Carrying a lower bound's operators from one geometry to the next: 8 electrons in 6 orbitals of Sc(SH)₂⁺ with its S4–H5 bond stretched to 1.60 Å

Sc(SH)₂⁺, linear at the metal, with its S4–H5 bond stretched from 1.34 to 1.60 Å. It lies in the xy plane. We keep 8 electrons in 6 delocalized RHF/def2-SVP orbitals, named by their main parts, and freeze the other 46. Filled in the mean field: 1 = sp(S4) + σ(S4–H5), 2 = sp(S4) − σ(S4–H5), 3 = pz(S2) − pz(S4), 4 = pz(S2) + pz(S4). Empty: 5 = dyz(Sc), 6 = σ*(S4–H5).

Let a_p and b_p remove an up and a down electron from orbital p, and E_pq = a_p†a_q + b_p†b_q. Then H = Σ h_pq E_pq + ½ Σ (pq|rs) (E_pq E_rs − δ_qr E_ps) is defined by these rounded integrals, with h_pq = h_qp and (pq|rs) = (qp|rs) = (rs|pq). Any others are set to zero. That can drop small repulsion integrals, apart from their mean field, which we add to h. With that and the rounding, this H is only a model of the active space. Energies are in millihartree.
h11 = −3183, h22 = −2786, h33 = −2198, h44 = −2199, h55 = −1947, h66 = −2381, h12 = −46, h16 = −225, h26 = 152, h34 = 487, h35 = 73, h45 = −217
(11|11) = 534, (11|22) = 429, (11|33) = 246, (11|44) = 259, (11|55) = 211, (11|66) = 442, (22|22) = 424, (22|33) = 237, (22|44) = 244, (22|55) = 221, (22|66) = 418, (33|33) = 277, (33|44) = 274, (33|55) = 280, (33|66) = 221, (44|44) = 277, (44|55) = 245, (44|66) = 228, (55|55) = 472, (55|66) = 202, (66|66) = 518
(12|12) = 99, (13|13) = 24, (14|14) = 29, (15|15) = 10, (16|16) = 71, (23|23) = 10, (24|24) = 12, (25|25) = 4, (26|26) = 102, (34|34) = 142, (35|35) = 57, (36|36) = 6, (45|45) = 30, (46|46) = 8, (56|56) = 2
(11|12) = 3, (11|16) = 66, (11|26) = −8, (11|34) = −141, (11|35) = −35, (11|45) = 67, (22|12) = 6, (22|16) = 4, (22|26) = −12, (22|34) = −121, (22|35) = −17, (22|45) = 53, (33|12) = 12, (33|16) = 24, (33|26) = −28, (33|34) = 2, (33|35) = −4, (44|12) = 15, (44|16) = 27, (44|26) = −29, (44|34) = −2, (44|35) = −22, (55|12) = 5, (55|16) = 15, (55|26) = −24, (55|35) = 93, (66|12) = −70, (66|16) = −17, (66|26) = 72, (66|34) = −110, (66|35) = −18, (66|45) = 48
(12|16) = 16, (12|26) = −65, (12|34) = −14, (12|35) = −8, (12|45) = 9, (13|14) = −26, (13|15) = −15, (13|23) = 7, (13|24) = −8, (13|25) = −5, (13|36) = 7, (13|46) = −8, (13|56) = −5, (14|15) = 16, (14|23) = −8, (14|24) = 9, (14|25) = 6, (14|36) = −8, (14|46) = 9, (14|56) = 5, (15|23) = −5, (15|24) = 6, (15|25) = 4, (15|36) = −4, (15|46) = 5, (15|56) = 3, (16|26) = −46, (16|34) = −23, (16|35) = −9, (16|45) = 12, (23|24) = −11, (23|25) = −5, (23|36) = −2, (23|46) = 3, (24|25) = 6, (24|36) = 3, (24|46) = −3, (26|34) = 22, (26|35) = 3, (26|45) = −9, (34|45) = −58, (36|46) = −7, (36|56) = −4, (46|56) = 4

E₀ is the lowest energy of this finite-basis H for 8 electrons with total spin 0. ⟨H⟩ is linear in the moments γ_pq = ⟨E_pq⟩ and Γ(pq|rs) = ⟨E_pq E_rs⟩ − δ_qr γ_ps, the spin-free one- and two-electron reduced density matrices (RDMs). As H is real, we can take the state to be real, with γ_pq = γ_qp and Γ(pq|rs) = Γ(rs|pq) = Γ(qp|sr). Minimizing ⟨H⟩ over all values of the moments that meet a chosen set of necessary conditions is a semidefinite program, and gives a lower bound (the variational 2-RDM method, or bootstrap).

Our operators are the excitations E_pq, the triplet excitations M_pq = √6 b_p†a_q, the singlet pairs S_pq = b_q a_p + b_p a_q, the triplet pairs T_pq = √6 a_q a_p, the hole pairs S† and T†, and c_p = √2 a_p and c†. The square roots only clear fractions. Averaging a state over all directions of its spin leaves γ and Γ unchanged, so we always do so, for trial states too. Then γ and Γ determine the averages of our operators' products. Normal ordering gives
⟨E_pq†E_rs⟩ = δ_pr γ_qs + Γ(qp|rs)
⟨M_pq†M_rs⟩ = 3δ_pr γ_qs − Γ(qp|rs) − 2Γ(qs|rp)

The N-representability conditions that we impose are:
- Sum rules, two for the number of electrons and one for the total spin: Σ γ_pp = 8, Σ_r Γ(pq|rr) = 7γ_pq and Σ_r Γ(pr|rq) = −2γ_pq.
- Box bounds: 0 ≤ γ_pp ≤ 2, 0 ≤ Γ(pp|qq) ≤ 4, and any other γ is within ±1 and Γ within ±2.
- ⟨A†A⟩ ≥ 0 for each single operator A above.
- The square O†O has ⟨O†O⟩ ≥ 0 for every real combination O of the operators in a chosen basis, so that their moment matrix ⟨A†B⟩ is positive semidefinite. It has a block for each type of operator, and the constant 1 counts as type E. Complete blocks give the P (S, T), Q (S†, T†) and G (E, M) conditions.

This H is small enough to diagonalize, so we do that first. To make a trial state, we take the main kets of the exact lowest state, and optimize and round their amplitudes. This trial state, which we don't normalize, gives an upper bound. In its kets, pq creates the singlet pair a_p†b_q† + a_q†b_p†, and pp creates a_p†b_p†.
ψ = 500|11 22 33 44⟩ − 59|11 33 44 66⟩ − 47|11 22 44 55⟩ − 25|12 33 44 66⟩ − 24|22 33 44 66⟩ + 21|11 22 35 44⟩ − 15|11 22 33 55⟩ + 7|11 26 33 44⟩ + 6|11 26 33 45⟩ + 6|11 44 55 66⟩ − 4|11 22 33 66⟩ − 3|11 22 34 66⟩ − 3|11 35 44 66⟩ − 3|13 22 44 56⟩ + 3|14 22 33 56⟩ − 3|16 22 33 45⟩ + 2|12 44 55 66⟩ + 2|16 22 35 44⟩ − 2|22 33 44 55⟩ + 2|22 44 55 66⟩ + |11 26 34 55⟩ − |16 22 34 55⟩
Its energy is U ≈ −13123.770, and its correlation energy, counted from its first ket, is 28. The orbitals hold 1.99, 1.97, 1.98, 2.00, 0.02 and 0.04 electrons. By the gap we mean U minus the lower bound, and by a gain or loss a rise or fall of the lower bound. We also solve with complete blocks beforehand, and use that bound and E₀ to judge our progress and decide when to stop.

We start from the 110 operators that come nearest to annihilating ψ, and add 5 by a quick search that, after each solve, takes the candidate with the highest estimated gain per operator. That gives this basis:
Block E: all but the constant, E11, E22, E33, E44, E51, E52, E61, E62, E63 and E64
Block M: all but M51, M52, M53, M54, M62, M63 and M64
Block S: S15, S16, S25, S26, S35, S36, S45, S46, S55, S56, S66
Block S†: all but S56†
Block T: all but T12, T13, T14, T23, T24 and T34
Block T†: all but T56†
Block c: c5, c6
Block c†: all but c5† and c6†
The bound is then −13143.02.

At each step we look for single operators or small groups that would rule out the current minimizer, and shortlist them, mainly by cheap estimates that use ψ. We try each candidate by solving again, and keep the one that raises the bound most per operator. Those that we show or work through are picked afterwards: the winner, and a sample that favours large gains and violations. Choices are made before rounding, and ties or very near ties are broken arbitrarily. Gains, losses and computed bounds follow from the rounded gaps, so a very small gain or loss shows as zero. Moments, matrix entries, weights and other diagnostics are each rounded from unrounded values, so they can disagree in the last digits, or show as zero when small. Numbers are computed in floating point unless they are called proved. Proved bounds are rounded outwards, and the windows between them come from the printed numbers, as do percentages. By the minimizer we mean the optimal moments, taken near their analytic centre if they aren't unique.

In tables, O combines the new operators, and perhaps some already in the basis, so that its square has a negative average at the minimizer.

Steps 1 to 3, showing only what we keep:
step | gap | add | O | ⟨O†O⟩ | in ψ | gain
1 | 19.25 | E62 | E45 − 0.6 E26 − 0.3 E62 | −0.10 | 0.092 | 5.40
2 | 13.85 | S56† | S13† − 0.2 S56† | −0.092 | 0.066 | 3.27
3 | 10.58 | E61 | E16 + 0.8 E45 + 0.1 E54 + 0.1 E61 − 0.1 E62 | −0.017 | 0.013 | 2.58

The dual solution is a certificate: it writes ⟨H⟩ as the bound plus nonnegative terms, such as weighted squares. A term's slack is its value in ψ, so the slacks add up to the gap and show where the bound, or ψ, falls short. In a tight certificate, an operator's square can therefore have a large weight only if the operator nearly annihilates ψ. A certificate's split into squares isn't unique, so squares that we quote in different places can come from different splits. If a square averages to −v at the minimizer, forcing it up to zero should raise the bound by about kv²/2, where k is its stiffness. A new operator often gains more than that, since it allows other squares too. One extra solve gives the stiffness of every square: 1/k = gᵀ(∇²Φ)⁻¹g, where g is the gradient of that average with respect to the independent moments, and Φ = −μ Σ log det is the interior-point solver's barrier, summed over the blocks and scalar inequalities, at the central path's point with μ = gap/200.

Step 4. The gap is 8.00. We try 27 candidates, and show 9.
Terms with most slack, taking at most one from each block: the square of E12 − 0.71 E66 + 0.41 E55 − 0.33 E26 + … with weight 134 has 2.4; the square of S33† + 0.72 S44† + 0.51 S11† + 0.35 S22† + … with weight 55 has 1.6; the square of S55 + 0.98 S35 − 0.33 S45 + 0.12 S26 + … with weight 43 has 0.9.
(a) The minimizer has Γ(55|66) = 0.06 (0.00 in ψ) and Γ(22|55) = 0.09 (0.05 in ψ). For A = E55, B = E66, C = E22 and D = E33,
⟨A†A⟩ = γ55 + Γ(55|55) = 0.068
⟨A†B⟩ = Γ(55|66) = 0.060, ⟨B†B⟩ = γ66 + Γ(66|66) = 0.080
⟨A†C⟩ = Γ(22|55) = 0.091, ⟨B†C⟩ = Γ(22|66) = 0.028, ⟨C†C⟩ = γ22 + Γ(22|22) = 3.90
⟨A†D⟩ = Γ(33|55) = 0.028, ⟨B†D⟩ = Γ(33|66) = 0.104, ⟨C†D⟩ = Γ(22|33) = 3.828, ⟨D†D⟩ = γ33 + Γ(33|33) = 3.91
So O = A − B − 0.6C + 0.6D has ⟨O†O⟩ = −0.083, against 0.038 in ψ.
Adding E22 and E33 would give the enlarged matrix the lowest eigenvalue −0.033, whose eigenvector's square has stiffness 1800, which suggests a gain of 1.0. They gain 3.50, and separately they gain 0.27 and 0.35.
(b) The minimizer has Γ(35|35) = −0.27 (−0.19 in ψ; coefficient 57 in ⟨H⟩, counting every term with this moment) and Γ(33|55) = 0.028 (0.009 in ψ). For A = M35, B = M16 and C = M53,
⟨A†A⟩ = 3γ55 − 2Γ(33|55) − Γ(35|53) = 0.1097
⟨A†B⟩ = −2Γ(13|56) − Γ(16|53) = −0.014, ⟨B†B⟩ = 3γ66 − 2Γ(11|66) − Γ(16|61) = 0.032
⟨A†C⟩ = −3Γ(35|35) = 0.810, ⟨B†C⟩ = −2Γ(15|36) − Γ(16|35) = −0.026, ⟨C†C⟩ = 3γ33 − 2Γ(33|55) − Γ(35|53) = 5.82
So O = A + 0.3B − 0.14C has ⟨O†O⟩ = −0.0064, against 0.015 in ψ.
Adding M53 would give eigenvalue −0.016 and stiffness 260, so we expect 0.03. It gains 0.13.
Gains from other candidates: E22 → 0.27; E63 → 0.06; M51 → 0.04; S12 → 0.13; S22 → 1.39; S33 → 1.63; T56† → 0.12.
We keep E22 and E33. The sum E33 + E55 counts the electrons in pz(S2) − pz(S4) and dyz(Sc) together, and that number fluctuates much less than its parts: its variance is 0.0046 in ψ, against 0.038 for E33 alone. The new certificate has E33 in the square of E66 − 0.91 E55 − 0.7 E35 − 0.48 E33 + …, with weight 69, and its cross terms with E33 supply 46 of the coefficient 146 of γ35 in ⟨H⟩.

Steps 5 and 6, showing only what we keep:
step | gap | add | O | ⟨O†O⟩ | in ψ | gain
5 | 4.50 | M62 | M26 − 0.13 M62 + 0.04 M61 | −0.020 | 0.0016 | 0.97
6 | 3.53 | M53 | M35 − 0.1 M53 | −0.024 | 0.0006 | 0.90

With 7 operators added, the gap is 2.626. We stop here, and accept this gap against the 1.028 that complete blocks would leave. We try removing each operator in turn, and drop 45 that add little. We keep these, with a gap of 2.836:
Block E: all but the constant, E11, E31, E32, E44, E51, E52, E63 and E64
Block M: all but M11, M14, M24, M31, M32, M36, M41, M42, M44, M46, M51, M52, M54, M56, M63, M64 and M65
Block S†: all but S36† and S46†
Block T†: all but T34†, T36†, T46† and T56†

The sum-of-squares certificate for the conditions that we chose, rounded to rational numbers and verified in exact arithmetic, proves E₀ ≥ −13126.607. These are some of its main squares:
weight | operator | slack
189 | E26 − 0.56 E16 − 0.38 E12 + 0.25 E66 + … | 0.21
77 | E55 − 0.99 E66 − 0.72 E22 + 0.69 E33 + … | 0.90
61 | M35 − 0.16 M55 − 0.08 M45 − 0.08 M53 + … | 0.03
55 | M26 − 0.37 M66 − 0.29 M22 − 0.14 M16 + … | 0.03
Since E26 puts an electron into the nearly full sp(S4) − σ(S4–H5), it nearly annihilates ψ, and its square averages to only 0.034 there.
The sum E33 + E55 counts the electrons in pz(S2) − pz(S4) and dyz(Sc) together, and that number fluctuates much less than its parts: its variance is 0.0046 in ψ, against 0.043 for E55 alone.
To see why M35 and M53 go together, note that M35|11 22 44 55⟩ = −M53|11 22 33 44⟩. These kets have amplitudes −47 and 500 in ψ, so they cancel in M35 − 0.094 M53. Its square averages to 0.00037 in ψ, against 0.053 for M35 alone.

With the trial state, we have proved −13126.607 ≤ E₀ ≤ −13123.770, a window of 2.837, or 10% of ψ's correlation energy. Our earlier diagonalization gave E₀ ≈ −13123.957, so the lower bound is off by 2.650 and the upper by 0.187.

The next geometry: 8 electrons in 6 orbitals of Sc(SH)₂⁺ with its S4–H5 bond stretched to 2.35 Å. The orbitals are now 1 = sp(S4), 2 = σ(S4–H5), 3 = pz(S2) − pz(S4), 4 = pz(S2) + pz(S4), 5 = dyz(Sc), 6 = σ*(S4–H5). We number each geometry's orbitals to match the last as well as we can, by their names, integrals and mean-field density, and carry each operator over by those numbers. H now has these integrals:
h11 = −3048, h22 = −2431, h33 = −2160, h44 = −2157, h55 = −1916, h66 = −2212, h12 = 62, h16 = −141, h26 = −346, h34 = 457, h35 = 62, h45 = −199
(11|11) = 559, (11|22) = 350, (11|33) = 253, (11|44) = 266, (11|55) = 213, (11|66) = 337, (22|22) = 360, (22|33) = 214, (22|44) = 217, (22|55) = 208, (22|66) = 381, (33|33) = 278, (33|44) = 275, (33|55) = 278, (33|66) = 197, (44|44) = 278, (44|55) = 245, (44|66) = 201, (55|55) = 475, (55|66) = 183, (66|66) = 460
(12|12) = 54, (13|13) = 27, (14|14) = 33, (15|15) = 11, (16|16) = 41, (23|23) = 7, (24|24) = 8, (25|25) = 2, (26|26) = 139, (34|34) = 143, (35|35) = 55, (36|36) = 5, (45|45) = 29, (46|46) = 6
(11|12) = −34, (11|16) = 45, (11|26) = 96, (11|34) = −148, (11|35) = −38, (11|45) = 70, (22|12) = 13, (22|16) = 5, (22|26) = −6, (22|34) = −97, (22|35) = −8, (22|45) = 40, (33|12) = −11, (33|16) = 13, (33|26) = 48, (33|35) = −5, (44|12) = −12, (44|16) = 14, (44|26) = 50, (44|34) = −3, (44|35) = −22, (55|12) = −7, (55|16) = 7, (55|26) = 39, (55|35) = 93, (66|12) = 35, (66|26) = −76, (66|34) = −90, (66|35) = −12, (66|45) = 38
(12|16) = 27, (12|26) = −40, (12|34) = 11, (12|35) = 4, (12|45) = −5, (13|14) = −30, (13|15) = −17, (13|23) = −3, (13|24) = 3, (13|25) = 2, (13|36) = 3, (13|46) = −4, (13|56) = −2, (14|15) = 19, (14|23) = 3, (14|24) = −4, (14|25) = −2, (14|36) = −3, (14|46) = 4, (14|56) = 2, (15|23) = 2, (15|24) = −2, (15|36) = −2, (15|46) = 2, (16|26) = 22, (16|34) = −13, (16|35) = −5, (16|45) = 7, (23|24) = −7, (23|25) = −2, (23|36) = 5, (23|46) = −5, (23|56) = −2, (24|25) = 3, (24|36) = −5, (24|46) = 5, (24|56) = 2, (25|36) = −2, (25|46) = 2, (26|34) = −39, (26|35) = −8, (26|45) = 17, (34|45) = −58, (36|46) = −5, (36|56) = −3, (46|56) = 3

As before, we first diagonalize H, solve with complete blocks, and make a trial state:
ψ = 200|11 22 33 44⟩ − 67|11 33 44 66⟩ − 18|11 22 44 55⟩ − 12|11 26 33 44⟩ + 9|11 22 35 44⟩ + 9|12 33 44 66⟩ − 6|11 22 33 55⟩ + 6|11 44 55 66⟩ − 6|22 33 44 66⟩ − 3|11 26 33 45⟩ − 3|11 35 44 66⟩ + 2|11 22 33 45⟩ − 2|11 23 44 56⟩ + 2|11 24 33 56⟩ + 2|11 33 55 66⟩ − |11 26 34 55⟩ − |11 33 45 66⟩ − |13 22 44 56⟩ − |16 22 33 45⟩ − |22 33 44 55⟩
Its energy is U ≈ −12418.824, and its correlation energy, counted from its first ket, is 58. The orbitals hold 1.99, 1.79, 1.98, 2.00, 0.02 and 0.22 electrons.

With the same 77 operators, the bound is −12438.60 and the gap is 19.78. This is what removing some of them would lose, for the last H and for this one:
operator | loss before | loss now
E12 | 0.74 | 3.77
E54 | 2.99 | 4.16
M33 | 0.43 | 1.44
M35 | 1.41 | 3.15
M61 | 0.98 | 0.11
S13† | 0.78 | 3.10
S23† | 0.22 | 0.67
S34† | 31.7 | 55.8

Step 1. The gap is 19.78. We try 29 candidates, and show 9.
Slack in each block or other part of the certificate, leaving out any that rounds to zero: single operators 0.7, E 12.6, M 2.3, S† 4.0, T† 0.2.
Terms with most slack: the square of E26 − 0.81 E12 − 0.74 E66 + 0.51 E16 + … with weight 77 has 9; the square of S26† + 0.81 S12† − 0.78 S11† − 0.67 S22† + … with weight 23 has 2.1; the square of M66 + 0.99 M26 + 0.81 M16 + 0.66 M22 + … with weight 11 has 2.0.
add | lowest eigenvector of the enlarged matrix | eigenvalue −v | eigenvector's square in ψ | k | kv²/2 | gain
E11 | 0.5 E26 + 0.5 E11 − 0.4 E66 − 0.3 E33 + … | −0.16 | 0.041 | 890 | 11 | 14.17
E44 | 0.6 E26 + 0.5 E44 − 0.3 E66 + 0.3 E62 + … | −0.54 | 0.041 | 81 | 12 | 15.19
E64 | 0.7 E65 + 0.6 E25 + 0.4 E14 + 0.1 E64 + … | −0.016 | 0.041 | 530 | 0.07 | 0.16
M65 | 0.9 M65 + 0.5 M25 + 0.2 M15 + … | −0.070 | 0.044 | 200 | 0.49 | 0.67
S22, S26, S66 | 0.7 S66 − 0.7 S26 + 0.2 S22 | −0.37 | 0.020 | 360 | 25 | 13.20
S33, S55 | S55 + 0.1 S33 | −0.038 | 0.0087 | 440 | 0.32 | 0.19
S35, S55 | 0.9 S55 + 0.5 S35 | −0.034 | 0.016 | 620 | 0.36 | 0.26
S46† | 0.7 S24† + 0.6 S46† − 0.3 S23† + 0.08 S56† + … | −0.36 | 0.004 | 180 | 12 | 9.14
T46† | 0.7 T24† − 0.7 T46† − 0.09 T25† + 0.07 T23† + … | −0.41 | 0.007 | 77 | 6.5 | 6.44
We keep E44, which counts the electrons in pz(S2) + pz(S4). The sum E33 + E44 + E55 counts the electrons in pz(S2) − pz(S4), pz(S2) + pz(S4) and dyz(Sc) together, and that number fluctuates much less than its parts: its variance is 0.000088 in ψ, against 0.0055 for E44 alone. The new certificate has E44 in the square of E26 − 0.55 E66 − 0.37 E22 + 0.34 E62 + 0.25 E55 + 0.24 E33 + 0.2 E44 + …, with weight 113, and its cross terms with E44 supply 62 of the coefficient 100 of Γ(26|44) in ⟨H⟩.

With 1 operator added, the gap is 4.59. We stop here, and accept this gap against the 2.233 that complete blocks would leave. We try removing each operator in turn, and drop 13 that add little. We keep these, with a gap of 4.91:
Block E: all but the constant, E11, E13, E15, E23, E24, E31, E32, E41, E46, E51, E52, E63 and E64
Block M: M16, M22, M26, M33, M34, M35, M43, M45, M53, M55, M61, M62, M66
Block S†: all but S36† and S46†
Block T†: all but T34†, T35†, T36†, T46† and T56†

The sum-of-squares certificate for the conditions that we chose, rounded to rational numbers and verified in exact arithmetic, proves E₀ ≥ −12423.74. These are some of its main squares:
weight | operator | slack
132 | E26 − 0.45 E66 + 0.35 E62 − 0.29 E22 + … | 0.64
82 | E35 + 0.72 E55 − 0.43 E66 + 0.4 E43 + … | 1.02
34 | E55 − 0.87 E66 − 0.73 E22 + 0.73 E43 + … | 0.71
24 | M26 + 0.48 M66 − 0.3 M62 − 0.28 M22 + … | 0.11
The sum E22 + E66 counts the electrons in σ(S4–H5) and σ*(S4–H5) together, and that number fluctuates much less than its parts: its variance is 0.0068 in ψ, against 0.38 for E66 alone.

With the trial state, we have proved −12423.74 ≤ E₀ ≤ −12418.82, a window of 4.92, or 8.5% of ψ's correlation energy. Our earlier diagonalization gave E₀ ≈ −12419.13, so the lower bound is off by 4.61 and the upper by 0.31.

Here is a summary, with the gap that each H has if we give it the final basis, or complete blocks:
S4–H5 in Å | gap at first | added | dropped | kept | gap then | with the final basis | with complete blocks
1.6 | 19.25 | 7 | 45 | 77 | 2.836 | 7.18 | 1.028
2.35 | 19.78 | 1 | 13 | 65 | 4.91 | 4.91 | 2.233